Moment bounds for a linear bridge between two t₂g¹ ions

The cluster has eight orbitals and six electrons, with model parameters in eV:
- ions A and B: orbitals xz, yz and xy at ε = 1.8, with yz raised by 0.3; U = 4, J = 0.6
- ligand L: orbitals x and y at ε = −6; U = 4, J = 1.2
Each atom has Σ εᵢnᵢ + U Σ nᵢ↑nᵢ↓, plus Kanamori's (U − 5J/2)nᵢnⱼ − 2J Sᵢ·Sⱼ + J(c†ᵢ↑c†ᵢ↓cⱼ↓cⱼ↑ + h.c.) for each pair of its orbitals. The hopping −t Σσ (c†ᵢσ cⱼσ + h.c.) has t = 0.5 for A(xz)–L(x), A(yz)–L(y), B(xz)–L(x) and B(yz)–L(y).

E(S) is this finite model's lowest energy with total spin S, measured from −8.4 eV, the rounded minimum without hopping. Do high-degree operators on single atoms or bilinears between atoms give the better lower bound?

Bounds are rounded outwards (lower ones down, upper ones up). Gaps and percentages come from the printed numbers, and those marked ≤ are rounded up.

Writing n(s) for n electrons with spin s, the interacting atoms have these lowest energies at and near their fillings:
- A and B: 0(0) at 0; 1(1/2) at 1.8; 2(0) at 7; 2(1) at 5.8
- L: 2(0) at −9.2; 2(1) at −11.6; 3(1/2) at −12; 4(0) at −12

Without hopping, a lowest state has 1(1/2) on A, 4(0) on L and 1(1/2) on B, at 1.8 − 12 + 1.8. With it, numerical eigenvectors give E(0) ≤ −0.43648, E(1) ≤ −0.43644, E(2) ≤ 3.7774 and E(3) ≤ 8.3589. For certified lower bounds we minimize ⟨H⟩ over symmetric moments that make ⟨X†Y⟩ positive semidefinite for X and Y in one list for the whole cluster, in a state annihilated by Σnᵢ − 6, by the total Sᶻ − S and S⁺, and by operators that lead to an impossible sector. The list always has 1, c, c† and the bilinears within each atom.

One route adds the bilinears between atoms, which gives the D, Q and G conditions. The other makes each interacting atom's density matrix positive, and adds the spin-½ parts of its cubic operators c†cc and quintic ones c†c†ccc, with adjoints, in which just one orbital, a hopping one, appears an odd number of times. For example, with A's orbitals numbered in order, the commutator of c₁↑ with that atom's energy is 1.8c₁↑ + 4n₁↓c₁↑ + 2.2n₂↑c₁↑ + 2.8n₂↓c₁↑ − 0.6S⁻₂c₁↓ + 0.6c†₁↓c₂↓c₂↑ + 2.2n₃↑c₁↑ + 2.8n₃↓c₁↑ − 0.6S⁻₃c₁↓ + 0.6c†₁↓c₃↓c₃↑. Spin dressing adds Sᶻc↑ + S⁻c↓, with an ion's spin and another atom's hopping electron.

constraints | moments for each S | seconds | E(0) ≥ | E(1) ≥ | gap/|E(0)|
atomic density matrices | 106, 213 | 0.3 | −0.4693 | −0.4693 | 7.5%
those + cubic | 254, 509 | 0.7 | −0.4426 | −0.4380 | 1.4%
those + cubic + quintic | 1344, 2689 | 16 | −0.4384 | −0.43704 | 0.44%
DQG | 158, 366 | 0.6 | −0.4390 | −0.43732 | 0.58%
DQG + atomic density matrices | 190, 431 | 0.7 | −0.4390 | −0.43732 | 0.58%
both routes | 1392, 2835 | 17 | −0.4377 | −0.43672 | 0.28%
both + spin dressing | 1573, 3242 | 26 | −0.43690 | −0.43660 | 0.096%

For the singlet, which hopping takes down to −0.436 eV, DQG leaves 1.3 times the gap that the atomic route does. These are some uncertified optimal moments for S = 0, each rounded on its own, where a hop is Σσ (c†c + h.c.).

mean of | first row | with cubic | DQG | last row | trial state, symmetrized
electrons in A(xz) | 0.498 | 0.051 | 0.026 | 0.026 | 0.024
electrons in A(yz) | 0.025 | 0.024 | 0.022 | 0.022 | 0.021
electrons in A(xy) | 0.531 | 0.972 | 0.999 | 0.999 | 1.000
electrons in L(x) | 1.943 | 1.949 | 1.950 | 1.951 | 1.951
electrons in L(y) | 1.950 | 1.956 | 1.956 | 1.957 | 1.957
spin squared on A | 0.817 | 0.796 | 0.793 | 0.792 | 0.792
hop A(xz)–L(x) | 0.471 | 0.444 | 0.436 | 0.433 | 0.432
hop A(yz)–L(y) | 0.442 | 0.414 | 0.410 | 0.407 | 0.407
spin product of A and B | −0.777 | −0.760 | −0.758 | −0.758 | −0.757

Scaling every hopping changes the comparison as follows.

S | factor | E(S) ≤ | with cubic | gap | DQG | gap
0 | 0.25 | −0.028383 | −0.028453 | 0.25% | −0.028405 | ≤0.08%
0 | 0.5 | −0.11258 | −0.11324 | 0.59% | −0.11284 | 0.23%
0 | 2 | −1.5831 | −1.6250 | 2.6% | −1.5983 | 0.96%
0 | 4 | −5.0611 | −5.202 | 2.8% | −5.1088 | 0.94%
1 | 0.25 | −0.028383 | −0.028393 | ≤0.04% | −0.028390 | ≤0.03%
1 | 0.5 | −0.11257 | −0.11270 | 0.12% | −0.11266 | 0.080%
1 | 2 | −1.5826 | −1.5974 | 0.94% | −1.5890 | 0.40%
1 | 4 | −5.0588 | −5.1186 | 1.2% | −5.0787 | 0.39%